Proving the ground-state spin of a linear bridge between formally t₂g⁴ and t₂g⁵ ions as the crystal field varies

The cluster has eight orbitals and 13 electrons, with model parameters in eV:
- ions A and B: orbitals xz, yz and xy at ε = −28; U = 8, J = 1
- ligand L: orbitals x and y at ε = −6; U = 4, J = 1.2
Each atom has Σ εᵢnᵢ + U Σ nᵢ↑nᵢ↓, plus Kanamori's (U − 5J/2)nᵢnⱼ − 2J Sᵢ·Sⱼ + J(c†ᵢ↑c†ᵢ↓cⱼ↓cⱼ↑ + h.c.) for each pair of its orbitals. The hopping −t Σσ (c†ᵢσ cⱼσ + h.c.) has t = 0.6 for A(xz)–L(x), A(yz)–L(y), B(xz)–L(x) and B(yz)–L(y).

Let H(λ) be this Hamiltonian with λ eV added to the levels of A(yz) and B(yz). E(S) is the finite model's lowest energy with 13 electrons and total spin S. Which spin is lowest at each point of 0 ≤ λ ≤ 4?

Lower bounds are rounded down, intervals where the spin is proved are rounded inwards, and those that contain a crossing outwards. Percentages come from the printed intervals.

Values on a grid prove nothing in between, but each E is a minimum of functions linear in λ, and so is concave. It therefore lies above the chord through any two lower bounds, between their points, and below the straight line ⟨H(λ)⟩ of any one trial state, whose slope is that state's occupation of the raised orbitals. The lower bounds below come from verified Cholesky factorizations (the numbers of multiplets are 168 for S = 1/2 and 56 for S = 3/2; 0.2 s in all), and the lines from the lowest state at each point, rounded upwards.

λ | E(1/2) ≥ | line above E(1/2) | E(3/2) ≥ | line above E(3/2)
0 | −172.7352 | −172.7351 + 2.6936λ | −172.6713 | −172.6712 + 3.1184λ
0.4 | −171.7660 | −172.6848 + 2.2975λ | −171.7577 | −172.6406 + 2.2074λ
0.5 | −171.5386 | −172.6638 + 2.2505λ | −171.5384 | −172.6286 + 2.1806λ
0.6 | −171.3156 | −172.6428 + 2.2123λ | −171.3215 | −172.6165 + 2.1585λ
1 | −170.4517 | −172.5716 + 2.1201λ | −170.4708 | −172.5722 + 2.1016λ
2 | −168.3967 | −172.3135 + 1.9585λ | −168.4017 | −172.4971 + 2.0478λ
2.05 | −168.2988 | −172.3104 + 1.957λ | −168.2994 | −172.4943 + 2.0464λ
4 | −164.5677 | −171.9619 + 1.8486λ | −164.3409 | −172.4193 + 2.0197λ

The lines above E(3/2) from λ = 1 and 2 meet at λ ≈ 1.3959, at a height of −169.6386. The rival chord, under E(1/2), is at −169.6381 there and clears both ends too, so S = 3/2 on that whole interval. Between λ = 0 and 0.4, the chord under E(3/2) minus the line −172.7351 + 2.6936λ above E(1/2) goes from 0.0638 to −0.10004, which gives S = 1/2 from 0 up to 0.155. Between λ = 1 and 0.6, the chord under E(1/2) minus the line −172.5722 + 2.1016λ above E(3/2) goes from 0.0189 to −0.00436, which gives S = 3/2 from 1 down to 0.675. The points were chosen one at a time, each near the middle of a long stretch that was still open. Using every interval's chords and the lines from its two ends, they decide this much:

point added | proved | share of the range left open
0 and 4 | S = 1/2 on (0, 0.1) and (3.04, 4) | 74%
2 | S = 1/2 on (0, 0.11) and (2.08, 4); S = 3/2 on (1.97, 2.03) | 48%
1 | S = 1/2 on (0, 0.12) and (2.08, 4); S = 3/2 on (0.9, 2.03) | 21%
0.5 | S = 1/2 on (0, 0.149), (0.491, 0.501) and (2.073, 4); S = 3/2 on (0.739, 2.036) | 15%
0.4 | S = 1/2 on (0, 0.501) and (2.073, 4); S = 3/2 on (0.739, 2.036) | 6.9%
0.6 | S = 1/2 on (0, 0.501) and (2.073, 4); S = 3/2 on (0.507, 2.036) | 1.1%
2.05 | S = 1/2 on (0, 0.5018) and (2.0617, 4); S = 3/2 on (0.5061, 2.0528) | 0.33%

The doublet and the quartet cross somewhere in 0.5018 ≤ λ ≤ 0.5061. At λ = 0.5 their lines' slopes are 2.2505 and 2.1806, so raising λ favours the quartet. The quartet and the doublet cross somewhere in 2.0528 ≤ λ ≤ 2.0617. At λ = 2.05 their lines' slopes are 2.0464 and 1.957, so raising λ favours the doublet.